Energy bounds for the spin-½ Heisenberg chain with Thue–Morse bonds

An infinite chain has spins Sₙ of length ½ (ħ = 1). A bond of type A adds Sₙ·Sₙ₊₁ to H, and one of type B adds −0.5 Sₙ·Sₙ₊₁. The letters are those of the infinite word that A → AB, B → BA generates. Bound the ground-state energy per site, e.

Bounds are rounded outwards (lower ones down, upper ones up). Gaps come from the printed bounds.

The word begins ABBABAABBAABABBABAABABBA. The letter counts transform by [[1, 1], [1, 1]], with leading eigenvalue 2, so A and B have frequencies 1/2 and 1/2. Counting longer words in the substituted ones gives theirs likewise. Share each term equally among the windows of three spins that hold it. H is the sum of the windows' operators, so e is at least the mean of their lowest levels.

bonds | frequency | operator | lowest level
AA | 1/6 | 0.5 S₁·S₂ + 0.5 S₂·S₃ | −0.5
AB | 1/3 | 0.5 S₁·S₂ − 0.25 S₂·S₃ | −(1 + 2√7)/16 ≈ −0.39322
BA | 1/3 | −0.25 S₁·S₂ + 0.5 S₂·S₃ | −(1 + 2√7)/16 ≈ −0.39322
BB | 1/6 | −0.25 S₁·S₂ − 0.25 S₂·S₃ | −0.125

So e ≥ −0.3664.

On four spins equal shares give −0.3552. Shares may depend on the word, if they still add up along the chain. These optimized and rounded ones do better:

bonds | frequency | operator | lowest level
AAB | 1/6 | 0.5 S₁·S₂ + 0.5 S₂·S₃ − 0.25 S₃·S₄ | −0.5471
ABA | 1/6 | 0 | 0
ABB | 1/6 | −0.25 S₂·S₃ | −0.0625
BAA | 1/6 | −0.25 S₁·S₂ + 0.5 S₂·S₃ + 0.5 S₃·S₄ | −0.5471
BAB | 1/6 | −0.25 S₁·S₂ + S₂·S₃ − 0.25 S₃·S₄ | −(1 + 2√7)/8 ≈ −0.7864
BBA | 1/6 | −0.25 S₂·S₃ | −0.0625

So e ≥ −0.3343.

On five spins equal shares give −0.3454. These optimized and rounded ones do better:

bonds | frequency | operator | lowest level
AABA | 1/12 | 0.25 S₁·S₂ + 0.25 S₂·S₃ | −0.25
AABB | 1/12 | 0.25 S₁·S₂ + 0.25 S₂·S₃ − 0.25 S₃·S₄ | −0.3004
ABAA | 1/12 | 0.25 S₃·S₄ + 0.25 S₄·S₅ | −0.25
ABAB | 1/12 | 0.5 S₃·S₄ − 0.25 S₄·S₅ | −(1 + 2√7)/16 ≈ −0.3932
ABBA | 1/6 | 0 | 0
BAAB | 1/6 | −0.25 S₁·S₂ + 0.5 S₂·S₃ + 0.5 S₃·S₄ − 0.25 S₄·S₅ | −(1 + √14)/8 ≈ −0.5927
BABA | 1/12 | −0.25 S₁·S₂ + 0.5 S₂·S₃ | −(1 + 2√7)/16 ≈ −0.3932
BABB | 1/12 | −0.25 S₁·S₂ + 0.5 S₂·S₃ − 0.25 S₃·S₄ | −√3/4 ≈ −0.4330
BBAA | 1/12 | −0.25 S₂·S₃ + 0.25 S₃·S₄ + 0.25 S₄·S₅ | −0.3004
BBAB | 1/12 | −0.25 S₂·S₃ + 0.5 S₃·S₄ − 0.25 S₄·S₅ | −√3/4 ≈ −0.4330

So e ≥ −0.3283.

From above, cut the chain into blocks in symmetrized ground states, so that cut bonds average to zero. For example, open blocks have ground energies −0.750 for A, −0.125 for B, −1.094 for AAB, −1.521 for ABA, −0.908 for ABB and −0.866 for BAB. Optimized cuts give e ≤ −0.260 for blocks of up to 2 spins, −0.302 for 4, −0.309 for 6, −0.3139 for 8, −0.3153 for 10, −0.3164 for 12 and −0.3168 for 14. With up to six, the main blocks are AABAB (31% of the spins), ABAAB (18%) and BAAB (10%). After 10 substitutions A and B become blocks of 1024 and 1024 spins that tile the chain with the frequencies of A and B. On them, matrix-product states of bond dimension 16 have energies of at most −327.48 and −327.66, so the mean energy over the mean length gives e ≤ −0.3198.

In the optimized lower bounds below, each window may pass to the next any operator on their common spins, which can beat the shares printed above. A gap is the distance to −0.3198, as a fraction of |e| ≈ 0.3198.

spins | words | equal shares | gap | optimized | gap | time
3 | 4 | −0.3664 | 15% | −0.3664 | 15% | 0.1 s
4 | 6 | −0.3552 | 11% | −0.330 | 3.2% | 0.2 s
5 | 10 | −0.3454 | 8.0% | −0.3249 | 1.6% | 0.6 s
6 | 12 | −0.342 | 6.9% | −0.3227 | 0.91% | 1 s
7 | 16 | −0.338 | 5.7% | −0.3220 | 0.69% | 2 s
8 | 20 | −0.336 | 5.1% | −0.3219 | 0.66% | 15 s

Hence −0.3219 ≤ e ≤ −0.3198. The lower bound comes from the optimized windows of eight spins in this table, by a separate certificate that is not printed.